Lehmann's and Ritz's bounds from two functions for a Coulomb-plus-quadratic potential in three dimensions

A particle in three dimensions has H = −∇² + V with V = 2r² − 10/r (ħ²/2m = 1). E₀ < E₁ < … are its levels among radial states. Enclose E₀ and E₁ with 2 × 2 matrices.

Bounds, including those on roots, are rounded outwards (lower ones down, upper ones up). Percentage gaps come from the rounded numbers as printed.

Here ∇²ψ = ψ″ + 2ψ′/r, with weight r².

The Coulomb potential V₀ = −16/r has levels eₙ = −64/(n + 1)². Since
  r(V − V₀ − 54/7) = 2r³ − 54r/7 + 6 = 2r(r − 1)² + 4(r − 17/14)² + 5/49 ≥ 0
min–max gives E₂ ≥ −64/9 + 54/7 = 38/63 > 1/2.

Put K = H − 1/2, and take χ₁ = φ = e^(−3r) and χ₂ = rφ. Then Kχ₁ = (2r² − 19/2 − 4/r)φ and Kχ₂ = (2r³ − 19r/2 + 2 − 2/r)φ. Averaging over the normalized φ², ⟨rⁿ⁺¹⟩/⟨rⁿ⟩ = (n + 3)/6, so ⟨1/r²⟩ = 18, ⟨1/r⟩ = 3, ⟨r⟩ = 1/2, ⟨r²⟩ = 1/3, ⟨r³⟩ = 5/18, ⟨r⁴⟩ = 5/18, ⟨r⁵⟩ = 35/108 and ⟨r⁶⟩ = 35/81. Then
  A₁₁ = (χ₁, Kχ₁) = ⟨2r² − 19/2 − 4/r⟩ = 2/3 − 19/2 − 12 = −125/6
  A₁₂ = (χ₁, Kχ₂) = ⟨2r³ − 19r/2 + 2 − 2/r⟩ = 5/9 − 19/4 + 2 − 6 = −295/36
  A₂₂ = (χ₂, Kχ₂) = ⟨2r⁴ − 19r²/2 + 2r − 2⟩ = 5/9 − 19/6 + 1 − 2 = −65/18
  B₁₁ = (Kχ₁, Kχ₁) = ⟨4r⁴ − 38r² − 16r + 361/4 + 76/r + 16/r²⟩ = 10/9 − 38/3 − 8 + 361/4 + 228 + 288 = 21121/36
  B₁₂ = (Kχ₁, Kχ₂) = ⟨4r⁵ − 38r³ − 4r² + 345r/4 + 19 + 11/r + 8/r²⟩ = 35/27 − 95/9 − 4/3 + 345/8 + 19 + 33 + 144 = 49363/216
  B₂₂ = (Kχ₂, Kχ₂) = ⟨4r⁶ − 38r⁴ + 8r³ + 329r²/4 − 38r + 42 − 8/r + 4/r²⟩ = 140/81 − 95/9 + 20/9 + 329/12 − 19 + 42 − 24 + 72 = 29747/324
and the overlaps are S = [[1, 1/2], [1/2, 1/3]]. A is negative definite, with determinant 10475/1296.

Write E = 1/2 − s. Ritz's det(A + sS) = 0 is 108s² − 3060s + 10475 = 0, with roots of at least 24.35 and 3.98. Lehmann's det(B + sA) = 0 is 377100s² − 13342260s + 76439779 = 0, with roots of at most 28.2 and 7.2. The latter is Ritz's method for 1/K on the vectors Kχ, and gives lower bounds on E₀ and E₁, since K has no third negative level.

So −27.70 ≤ E₀ ≤ −23.85 and −6.70 ≤ E₁ ≤ −3.48, gaps of 18% and 15% of the numerical spacing. The uncertified numerical values are −24.764 and −3.679.